The anatomy of a DQG certificate for BaS, (6e, 7o)

The bond length is set to 2.53 Å. H is the Coulomb Hamiltonian of 6 electrons in the 7 natural orbitals of a ¹A₁ CASSCF/def2-SVP (core potential on Ba) solution, with 10 inner orbitals (6 a₁, 2 b₁, 2 b₂) kept full. This finite model is defined by its integrals in double precision, and its lower bounds say nothing about the continuum.

Orbitals (C2v labels; main atomic weights; outer means beyond the valence shells):
1 (b₁), 2 (b₂): S 3pπ
3 (a₁): σ on S; S 3p 71%, S 3s 19%
4 (b₁), 5 (b₂): outer π
6 (a₁): outer σ
7 (a₁): outer S dδ

The determinant Φ with occupations |2220000⟩ lies at −422.5169 hartree. E is H's lowest singlet eigenvalue, in millihartree (mEh) from there, and −E will be called the correlation energy. Which spin and symmetry blocks of the D, Q and G conditions carry the lower bound, and which squares hold its slack?

Energy bounds are rounded outwards (lower ones down, upper ones up). The gaps and percentages that follow come from the printed numbers, except the channels' shares in Φ and Ψ, which are rounded to add up to 100%.

⟨H⟩ is linear in the one- and two-electron density matrices (the moments), so its minimum under conditions that every state obeys is a lower bound, here certified in interval arithmetic. The minimizing moments are called the optimum. With annihilators a, occupations n = a†a and their total N, ⟨B†B⟩ ≥ 0 for any linear combination B of monomials aa (D), a†a† (Q) or a†a (G). For aaa (T1) or a†aa (T2), the three-electron terms cancel in ⟨B†B + BB†⟩ ≥ 0. T2′ is ⟨B†B + CC†⟩ ≥ 0, where C is of type a†aa and B adds single annihilators to it. The moments are spin-invariant, and obey the sum rules ⟨X(N − 6)⟩ = ⟨XS_z⟩ = 0 for X = 1 or a†a. So the 6 electrons form 6 singlet and 9 triplet pairs, and the 8 holes 10 and 18. The singlet operators are P(p,q) = (a_p↑a_q↓ + a_q↑a_p↓)/√2, P(p,p) = a_p↑a_p↓ and C(p,q) = (a†_p↑a_q↑ + a†_p↓a_q↓)/√2, and the triplets are represented by R(p,q) = a_p↑a_q↑ and M(p,q) = a†_p↑a_q↓. Each condition thus splits into a singlet and a triplet channel, which are matrices with a row for each operator.

Full CI (142 ¹A₁ functions) gives a state Ψ with the leading weights |2220000⟩ 0.957, |1211010⟩ 0.0063, |2110110⟩ 0.0063, |1121100⟩ 0.0058, |2200020⟩ 0.0050, |0222000⟩ 0.0038 and occupations 1.974, 1.974, 1.963, 0.027, 0.027, 0.025, 0.009. Ψ proves E ≤ −62.4958 and is numerically exact, so a lower bound's gap to that is its own slack. DQG gives E ≥ −73.67 in 0.06 s, a gap of 11.1742 mEh, or 18% of the correlation energy.

The multipliers found write H − L = Σ w B†B, with L the bound and w ≥ 0 in mEh, up to the sum rules and the spin average. So in Φ the squares add up to −L = 73.67 mEh. These are the largest, with the leading terms of each normalized B (all such details are uncertified).
block | terms of B that annihilate Φ | its other terms | w | ⟨B†B⟩ in Φ | product
G singlet A₁ | 0.65 C(3,6) + 0.51 C(1,4) + 0.51 C(2,5) + … | 0.13 C(6,3) + 0.13 C(4,1) + 0.13 C(5,2) + 0.02 C(3,3) + … | 737 | 0.051 | 37.6
G singlet B₁ | 0.73 C(1,7) − 0.61 C(3,4) + 0.26 C(1,6) + … | −0.09 C(4,3) + 0.08 C(7,1) + 0.04 C(6,1) | 511 | 0.015 | 7.67
G singlet B₂ | 0.73 C(2,7) + 0.61 C(3,5) − 0.26 C(2,6) + … | 0.09 C(5,3) + 0.08 C(7,2) − 0.04 C(6,2) | 511 | 0.015 | 7.67
Q singlet A₁ | 0.87 P†(3,3) + 0.32 P†(1,1) + 0.32 P†(2,2) + … | 0.09 P†(6,6) + 0.07 P†(4,4) + 0.07 P†(5,5) + 0.04 P†(7,7) | 247 | 0.020 | 4.94
That is 79% of the sum.

In Ψ they add up to the gap, and the bound would be exact if every B annihilated Ψ. These are the largest there.
block | terms of B that annihilate Φ | its other terms | w | ⟨B†B⟩ in Ψ | product
G triplet A₁ | 0.43 M(3,3) − 0.43 M(1,4) − 0.43 M(2,5) + … | 0.05 M(4,1) + 0.05 M(5,2) + 0.05 M(6,3) | 388 | 0.0018 | 0.698
D triplet B₁ | 0.80 R(1,7) + 0.40 R(1,6) + 0.37 R(3,4) + … | none above 0.01 | 450 | 0.0015 | 0.675
D triplet B₂ | 0.80 R(2,7) − 0.40 R(2,6) − 0.37 R(3,5) + … | none above 0.01 | 450 | 0.0015 | 0.675
G singlet B₂ | 0.73 C(2,7) + 0.61 C(3,5) − 0.26 C(2,6) + … | 0.09 C(5,3) + 0.08 C(7,2) − 0.04 C(6,2) | 511 | 0.0013 | 0.664
That is 24% of the sum.

Each channel's share of those two sums, over all its squares before rounding, and the bound without it:
channel | rows | in Φ | in Ψ | E ≥ without it | factor on the gap
D singlet | 28 | 12% | 22% | −77.97 | ×1.38
D triplet | 21 | < 1% | 20% | −75.09 | ×1.13
Q singlet | 28 | 7% | 2% | −76.10 | ×1.22
Q triplet | 21 | < 1% | < 1% | −73.67 | ×1.00
G singlet | 49 | 73% | 34% | −288 | ×20.2
G triplet | 49 | 8% | 22% | −76.57 | ×1.26

Without the G singlet, the optimum violates G, for example on orbitals 1, 2 [S 3pπ], 3 [σ on S], 4, 5 [outer π] and 6 [outer σ]. Take B₁ = a†₄↓a₁↓, B₂ = a†₃↓a₆↓ and B₃ = a†₂↑a₅↑.
rounded mean of | Ψ | optimum
B₁†B₁ = n₁↓(1−n₄↓) = n₁↓ − n₁↓n₄↓ | 0.984 | 0.916
B₂†B₂ = (1−n₃↓)n₆↓ = n₆↓ − n₃↓n₆↓ | 0.012 | 0.072
B₃†B₃ = (1−n₂↑)n₅↑ = n₅↑ − n₂↑n₅↑ | 0.011 | 0.069
B₁†B₂ = a†₁↓a₄↓a†₃↓a₆↓ = a†₁↓a†₃↓a₆↓a₄↓ | −0.040 | −0.251
B₁†B₃ = a†₁↓a₄↓a†₂↑a₅↑ = a†₁↓a†₂↑a₅↑a₄↓ | −0.043 | −0.259
B₂†B₃ = a†₆↓a₃↓a†₂↑a₅↑ = −a†₂↑a†₆↓a₅↑a₃↓ | 0.008 | −0.003
For B = B₁ + 2B₂ + 2B₃, the last column gives ⟨B†B⟩ = 0.916 + 4×0.072 + 4×0.069 − 4×0.251 − 4×0.259 − 8×0.003 = −0.584, against 0.808 in Ψ.

Without the D singlet, the optimum violates D, for example on orbitals 3 [σ on S] and 6 [outer σ]. Take B₁ = a₃↓a₃↑ and B₂ = a₆↓a₆↑.
rounded mean of | Ψ | optimum
B₁†B₁ = n₃↑n₃↓ | 0.973 | 0.976
B₂†B₂ = n₆↑n₆↓ | 0.006 | 0.002
B₁†B₂ = a†₃↑a†₃↓a₆↓a₆↑ | −0.072 | −0.097
In the last column the cross term's size exceeds the Cauchy–Schwarz limit √(0.976×0.002) = 0.044. For B = B₁ + 7B₂, ⟨B†B⟩ = 0.976 + 49×0.002 − 14×0.097 = −0.284, against 0.259 in Ψ.

Without the G triplet, the optimum violates G, for example on orbitals 1, 2 [S 3pπ], 3 [σ on S], 4, 5 [outer π] and 7 [outer S dδ]. Take B₁ = a†₇↑a₃↓, B₂ = a†₂↑a₅↓ and B₃ = a†₁↑a₄↓.
rounded mean of | Ψ | optimum
B₁†B₁ = n₃↓(1−n₇↑) = n₃↓ − n₃↓n₇↑ | 0.9788 | 0.9762
B₂†B₂ = (1−n₂↑)n₅↓ = n₅↓ − n₂↑n₅↓ | 0.0049 | 0.0067
B₃†B₃ = (1−n₁↑)n₄↓ = n₄↓ − n₁↑n₄↓ | 0.0049 | 0.0067
B₁†B₂ = a†₃↓a₇↑a†₂↑a₅↓ = a†₂↑a†₃↓a₇↑a₅↓ | 0.0249 | 0.0447
B₁†B₃ = a†₃↓a₇↑a†₁↑a₄↓ = a†₁↑a†₃↓a₇↑a₄↓ | −0.0249 | −0.0447
B₂†B₃ = a†₅↓a₂↑a†₁↑a₄↓ = −a†₁↑a†₅↓a₄↓a₂↑ | 0.0005 | 0.0039
For B = B₁ − 9B₂ + 9B₃, the last column gives ⟨B†B⟩ = 0.9762 + 81×0.0067 + 81×0.0067 − 18×0.0447 − 18×0.0447 − 162×0.0039 = −0.1794, against 0.7952 in Ψ.

Without the Q singlet, the optimum violates Q, for example on orbitals 1 [S 3pπ], 3 [σ on S] and 4 [outer π]. Take B₁ = a†₄↑a†₄↓, B₂ = a†₃↑a†₃↓ and B₃ = a†₁↑a†₁↓.
rounded mean of | Ψ | optimum
B₁†B₁ = (1−n₄↑)(1−n₄↓) = 1 − n₄↑ − n₄↓ + n₄↑n₄↓ | 0.9793 | 0.9780
B₂†B₂ = (1−n₃↑)(1−n₃↓) = 1 − n₃↑ − n₃↓ + n₃↑n₃↓ | 0.0099 | 0.0115
B₃†B₃ = (1−n₁↑)(1−n₁↓) = 1 − n₁↑ − n₁↓ + n₁↑n₁↓ | 0.0056 | 0.0070
B₁†B₂ = a₄↓a₄↑a†₃↑a†₃↓ = a†₃↑a†₃↓a₄↓a₄↑ | −0.0457 | −0.0720
B₁†B₃ = a₄↓a₄↑a†₁↑a†₁↓ = a†₁↑a†₁↓a₄↓a₄↑ | −0.0627 | −0.0758
B₂†B₃ = a₃↓a₃↑a†₁↑a†₁↓ = a†₁↑a†₁↓a₃↓a₃↑ | 0.0043 | −0.0021
For B = B₁ + 4B₂ + 6B₃, the last column gives ⟨B†B⟩ = 0.9780 + 16×0.0115 + 36×0.0070 − 8×0.0720 − 12×0.0758 − 48×0.0021 = −0.1724, against 0.4277 in Ψ.

Without the D triplet, the optimum violates D, for example on orbitals 1 [S 3pπ], 3 [σ on S], 4 [outer π] and 7 [outer S dδ]. Take B₁ = a₇↑a₃↑ and B₂ = a₄↑a₁↑.
rounded mean of | Ψ | optimum
B₁†B₁ = n₃↑n₇↑ | 0.0035 | 0.0046
B₂†B₂ = n₁↑n₄↑ | 0.0029 | 0.0024
B₁†B₂ = a†₃↑a†₇↑a₄↑a₁↑ | 0.0019 | 0.0046
In the last column the cross term's size exceeds the Cauchy–Schwarz limit √(0.0046×0.0024) = 0.0033. For B = B₁ − B₂, ⟨B†B⟩ = 0.0046 + 0.0024 − 2×0.0046 = −0.0022, against 0.0026 in Ψ.

Dropping a single symmetry block of G gives these lower bounds, and factors on the gap.
symmetry | rows | singlet | triplet
A₁ | 17 | −281 (×19.6) | −74.90 (×1.11)
A₂ | 8 | −73.91 (×1.02) | −73.71 (×1.00)
B₁ | 12 | −85.9 (×2.09) | −74.15 (×1.04)
B₂ | 12 | −85.9 (×2.09) | −74.15 (×1.04)

Adding three-index channels to DQG, one at a time:
added | rows | E ≥ | gap closed | seconds
T1 doublet | 112 | −65.84 | 70% | 0.09
T1 quartet | 35 | −69.21 | 40% | 0.06
T2′ doublet | 350 | −62.6912 | 98% | 0.4
T2′ quartet | 147 | −65.15 | 76% | 0.1
all four | 644 | −62.6912 | 98% | 0.5